Sturmian bounds for He₄H₃¹⁰⁺ as a piece of the body-centred cubic lattice

Nuclei 1–7, of charges 1, 1, 2, 1, 2, 2, 2, are fixed at (0,2,1), (1,1,0), (1,3,0), (2,0,1), (2,2,1), (3,1,0) and (3,3,2), in units of 1.5/√3. An electron in ℝ³, at distances r₁, …, r₇ from them, has H = −½Δ − 1/r₁ − 1/r₂ − 2/r₃ − 1/r₄ − 2/r₅ − 2/r₆ − 2/r₇ in atomic units. We enclose its ground energy E.

Bounds are rounded outwards (lower ones down, upper ones up), and the ratios Mv/v up for E's lower bound and down for its upper one. Gaps and percentages of −E come from the printed bounds.

The point group Cs makes the sites within {1,4} and {3,6} equivalent. The table gives the distances Rᵢⱼ, the potential of the other charges Zⱼ, and ⟨H⟩ (rounded up) in each nucleus's own 1s orbital. Distances, overlaps and matrices are shown rounded, but used unrounded.
site | to 1 | to 2 | to 3 | to 4 | to 5 | to 6 | to 7 | Σ Zⱼ/Rᵢⱼ | 1s energy
1 | 0 | 1.5 | 1.5 | 2.45 | 1.73 | 2.87 | 2.87 | 4.96 | −5.08
2 | 1.5 | 0 | 1.73 | 1.5 | 1.5 | 1.73 | 3 | 5.64 | −5.60
3 | 1.5 | 1.73 | 0 | 2.87 | 1.5 | 2.45 | 2.45 | 4.56 | −6.53
5 | 1.73 | 1.5 | 1.5 | 1.73 | 0 | 1.5 | 1.5 | 5.82 | −7.77
7 | 2.87 | 3 | 2.45 | 2.87 | 1.5 | 2.45 | 0 | 4.00 | −5.98
Site 5 gives E ≤ −7.77, and merging all 11 units of charge gives E ≥ −60.5.

In the inner product of −½Δ + k²/2, k/rᵢ = Σₙ Pᵢₙ/n, where Pᵢₙ projects on the n² Sturmians of shell n about site i (hydrogen orbitals, all with exponent k). So H ≥ −k²/2 exactly when K = Σ ZᵢPᵢₙ/n is at most k (Birman–Schwinger). Past shell N, replacing 1/n by 1/(N+1) raises K and gives a lower bound on E, while replacing it by 0 gives an upper bound. As Σₙ Pᵢₙ = 1, either leaves a finite matrix.

For N = 1, K ≤ 5.5 + ½Σ ZᵢPᵢ₁, and that sum's nonzero eigenvalues are those of Mᵢⱼ = S(Rᵢⱼ)Zⱼ, with the overlap S(R) = (1+kR)e^(−kR). For a positive v, the top one lies between the least and greatest (Mv)ᵢ/vᵢ (Collatz–Wielandt). At k = 6.6, S(1.5) = 0.00055 and the rest are under 0.0005. With v = 1 the greatest ratio is 2.005. So K ≤ 5.5 + 2.005/2 ≤ 6.6, and E ≥ −21.78.
For the upper bound, K ≥ Σ ZᵢPᵢ₁. At k = 2.45, S(1.5) = 0.119, S(1.73) = 0.075, S(2.45) = 0.017, S(2.87) = 0.0071 and S(3) = 0.0054. Here are M, with its columns summed over equivalent sites, and a v:
M | 1,4 | 2 | 3,6 | 5 | 7 | v | Mv/v
1 | 1.017 | 0.119 | 0.251 | 0.151 | 0.014 | 1 | 3.771
2 | 0.237 | 1 | 0.301 | 0.237 | 0.011 | 2 | 2.840
3 | 0.126 | 0.075 | 2.035 | 0.237 | 0.035 | 5 | 2.496
5 | 0.151 | 0.119 | 0.474 | 2 | 0.237 | 8 | 2.463
7 | 0.014 | 0.005 | 0.069 | 0.237 | 2 | 4 | 2.566
So K reaches 2.463 ≥ 2.45, and E ≤ −3.00125.

More shells, with k tuned, give these bounds in interval arithmetic. Only functions invariant under Cs are needed, as the ground state is positive.
N | functions | tail 11/(N+1) | lower | upper | gap/(−E) | time
1 | 5 | 11/2 | −21.2 | −3.0 | 230% | 40 ms
2 | 22 | 11/3 | −12.6 | −4.3 | 105% | 30 ms
3 | 58 | 11/4 | −9.37 | −5.69 | 47% | 30 ms
4 | 120 | 11/5 | −8.36 | −6.84 | 19% | 50 ms
6 | 350 | 11/7 | −8.03 | −7.79 | 3.0% | 0.2 s
8 | 768 | 11/9 | −7.964 | −7.865 | 1.3% | 0.9 s
11 | 1870 | 11/12 | −7.940 | −7.900 | 0.51% | 7.1 s
From N = 6 to 11 the gap falls like N^−3.0. The upper bound passes site 5's −7.77 by N = 6. An uncertified Ritz calculation in 373 Gaussians gives −7.925.

A cut only misprices the weight beyond it. Here, uncertified, are the N = 11 trial state's weights ⟨Pᵢₙ⟩ in percent, the Gaussians' ⟨1/rᵢ⟩ = −∂E/∂Zᵢ, and the same derivative of the N = 2 lower bound.
site | n=1 | 2 | 3 | 4 | 5 | 6 | n>6 | ⟨1/rᵢ⟩ | at N=2
1 | 0.5 | 3.7 | 14.7 | 29.8 | 28.9 | 12.8 | 9.6 | 0.584 | 1.64
2 | 2.0 | 9.8 | 26.6 | 34.4 | 17.1 | 4.0 | 6.1 | 0.718 | 1.64
3 | 4.5 | 9.7 | 22.2 | 32.0 | 20.9 | 5.0 | 5.7 | 0.755 | 2.20
5 | 55.6 | 30.1 | 9.6 | 3.0 | 0.9 | 0.2 | 0.6 | 1.88 | 3.34
7 | 1.3 | 4.6 | 15.9 | 31.7 | 29.4 | 10.6 | 6.5 | 0.624 | 2.15
So ⟨−½Δ⟩ ≈ −7.925 + 2×0.584 + 0.718 + 4×0.755 + 2×1.88 + 2×0.624 ≈ 2.0. Cutting only some sites from 8 shells to 2 drops the lower bound from −7.964 to −9.117 for {3,6} (15% of −E), −8.608 for {1,4} (8.2%), −8.566 for {7} (7.6%), −8.180 for {2} (2.7%) and −8.019 for {5} (0.70%).

Changing the charge of {2}, at N = 8:
charge | E
0.25 | [−7.445, −7.346]
0.5 | [−7.614, −7.515]
0.75 | [−7.787, −7.688]
1 | [−7.964, −7.865]
1.25 | [−8.146, −8.048]
1.5 | [−8.336, −8.238]
E is concave in it, with slope −⟨1/r₂⟩. So the chords from 1 to 0.25 and 1.5 prove 0.56 ≤ ⟨1/r₂⟩ ≤ 0.942.